27 free fermions in a polyomino of 15 squares

· A · · ·
B C D E ·
F G H I J
K L M N O

A to O are unit squares. Spinless fermions fill the lowest 27 levels λₙ of the continuum −∇² in their union, which has hard walls. Bound each level and the total energy. Which level is sin πx sin πy?

Bounds are rounded outwards (lower ones down, upper ones up). Gaps and percentages come from the printed bounds.

With area 15, the Li–Yau bound on the sum is 2π×27²/15 ≥ 305.3. Cutting the region into rectangles, and freeing each side that isn't entirely wall, lowers every level. A rectangle's levels are π² times the sum of (half-waves/length)² along x and y:

piece | size | hard on | levels/π²
A | 1×1 | left, right, top | 1 + (1/2)² = 5/4; too high: 1 + (3/2)² = 13/4
BCDEFGHIKLMN | 4×3 | left, bottom | (1/8)² + (1/6)² = 25/576; (3/8)² + (1/6)² = 97/576; (1/8)² + (1/2)² = 17/64; (3/8)² + (1/2)² = 25/64; (5/8)² + (1/6)² = 241/576; (5/8)² + (1/2)² = 41/64; (1/8)² + (5/6)² = 409/576; (7/8)² + (1/6)² = 457/576; (3/8)² + (5/6)² = 481/576; (7/8)² + (1/2)² = 65/64; (5/8)² + (5/6)² = 625/576; (9/8)² + (1/6)² = 745/576; (1/8)² + (7/6)² = 793/576; (7/8)² + (5/6)² = 841/576; (3/8)² + (7/6)² = 865/576; (9/8)² + (1/2)² = 97/64; (5/8)² + (7/6)² = 1009/576; (11/8)² + (1/6)² = 1105/576; (9/8)² + (5/6)² = 1129/576; (7/8)² + (7/6)² = 1225/576; (11/8)² + (1/2)² = 137/64; (1/8)² + (3/2)² = 145/64; (3/8)² + (3/2)² = 153/64; too high: (11/8)² + (5/6)² = 1489/576
JO | 1×2 | right, bottom, top | (1/2)² + (1/2)² = 1/2; (1/2)² + 1 = 5/4; (1/2)² + (3/2)² = 5/2; (3/2)² + (1/2)² = 5/2; too high: (3/2)² + 1 = 13/4

Hard partitions raise every level:

piece | size | levels/π²
A | 1×1 | 1 + 1 = 2; too high: 1 + 2² = 5
BCDEFGHIKLMN | 4×3 | (1/4)² + (1/3)² = 25/144; (1/2)² + (1/3)² = 13/36; (1/4)² + (2/3)² = 73/144; (3/4)² + (1/3)² = 97/144; (1/2)² + (2/3)² = 25/36; (3/4)² + (2/3)² = 145/144; (1/4)² + 1 = 17/16; 1 + (1/3)² = 10/9; (1/2)² + 1 = 5/4; 1 + (2/3)² = 13/9; (3/4)² + 1 = 25/16; (5/4)² + (1/3)² = 241/144; (1/4)² + (4/3)² = 265/144; 1 + 1 = 2; (5/4)² + (2/3)² = 289/144; (1/2)² + (4/3)² = 73/36; (3/4)² + (4/3)² = 337/144; (3/2)² + (1/3)² = 85/36; (5/4)² + 1 = 41/16; (3/2)² + (2/3)² = 97/36; 1 + (4/3)² = 25/9; (1/4)² + (5/3)² = 409/144; (1/2)² + (5/3)² = 109/36; (7/4)² + (1/3)² = 457/144; too high: (3/2)² + 1 = 13/4
JO | 1×2 | 1 + (1/2)² = 5/4; 1 + 1 = 2; too high: 1 + (3/2)² = 13/4

Crouzeix–Raviart levels μₙ on triangles of diameter at most h give 1/λₙ ≤ 1/μₙ + (0.1893h)² (Liu). This proves λ₃₀ ≥ 31.5, which lets the Lehmann–Goerisch method turn 29 piecewise polynomial Ritz functions into lower bounds. Level by level, there are four lower bounds and two upper ones:

n | ≥ cut | ≥ enclosing 5×4 box | ≥ Liu | ≥ Lehmann | ≤ Ritz | ≤ partitioned
1 | 0.42 | 1.01 | 1.56 | 1.56666 | 1.56667 | 1.72
2 | 1.66 | 2.19 | 3.00 | 3.01067 | 3.01068 | 3.57
3 | 2.62 | 2.86 | 4.64 | 4.66227 | 4.66228 | 5.01
4 | 3.85 | 4.04 | 5.06 | 5.07783 | 5.07785 | 6.65
5 | 4.12 | 4.16 | 6.50 | 6.52710 | 6.52711 | 6.86
6 | 4.93 | 5.94 | 7.62 | 7.65185 | 7.65187 | 9.94
7 | 6.32 | 6.02 | 9.35 | 9.42453 | 9.42456 | 10.49
8 | 7.00 | 6.93 | 9.69 | 9.75156 | 9.75158 | 10.97
9 | 7.83 | 7.13 | 10.72 | 10.77667 | 10.77668 | 12.34
10 | 8.24 | 8.78 | 11.46 | 11.52428 | 11.52429 | 12.34
11 | 10.02 | 9.10 | 13.04 | 13.12569 | 13.12571 | 14.26
12 | 10.70 | 10.26 | 13.61 | 13.70271 | 13.70273 | 15.43
13 | 12.33 | 10.48 | 14.59 | 14.68674 | 14.68677 | 16.52
14 | 12.33 | 11.44 | 15.63 | 15.74941 | 15.74943 | 18.17
15 | 12.76 | 11.86 | 16.19 | 16.29806 | 16.29808 | 19.74
16 | 13.58 | 12.33 | 18.20 | 18.36059 | 18.36061 | 19.74
17 | 14.41 | 13.42 | 18.83 | 18.99117 | 18.99121 | 19.74
18 | 14.82 | 14.82 | 19.57 | 19.73920 | 19.73921 | 19.81
19 | 14.95 | 15.42 | 19.60 | 19.75277 | 19.75282 | 20.02
20 | 17.28 | 15.81 | 21.09 | 21.31505 | 21.31512 | 23.10
21 | 18.93 | 16.18 | 22.06 | 22.28560 | 22.28570 | 23.31
22 | 19.34 | 16.67 | 23.74 | 23.97581 | 23.97604 | 25.30
23 | 20.99 | 17.00 | 24.24 | 24.49670 | 24.49694 | 26.60
24 | 21.12 | 18.97 | 25.37 | 25.65046 | 25.65080 | 27.42
25 | 22.36 | 19.73 | 26.00 | 26.33153 | 26.33182 | 28.04
26 | 23.59 | 19.76 | 27.17 | 27.50694 | 27.50751 | 29.89
27 | 24.67 | 19.96 | 28.06 | 28.38106 | 28.38226 | 31.33

Below, bracketing sums the cut and partitioned columns, and the finer Liu row and the last row sum theirs. The other rows are separate runs. Rows with a polynomial degree use Lehmann–Goerisch and Ritz, on meshes that are plain or graded towards the re-entrant corners. Liu's totals are compared with the last upper bound.

method | size | total ≥ | total ≤ | gap/upper | time
bracketing | 3 and 3 pieces | 331 | 459 | 28% | –
Liu, h = 0.35 | 684 edges | 371.3 | – | 12% | 80 ms
Liu, h = 0.088 | 11376 edges | 416.5 | – | 0.91% | 3.1 s
degree 2 | 205 functions | no bound, as Ritz value 29 is 31.61 | 436.5 | – | 30 ms
degree 3 | 487 functions | 416.3 | 421.3 | 1.2% | 90 ms
degree 3, graded | 793 functions | 417.7 | 421.0 | 0.78% | 0.1 s
degree 5, graded | 3151 functions | 420.3229 | 420.3264 | 0.00083% | 0.5 s

The function sin πx sin πy vanishes on every grid line, so 2π² = 19.739… is an exact level. Only the enclosure of λ₁₈ contains it, so it is that level, and simple. It has 15 nodal domains, where Courant's theorem allows 18.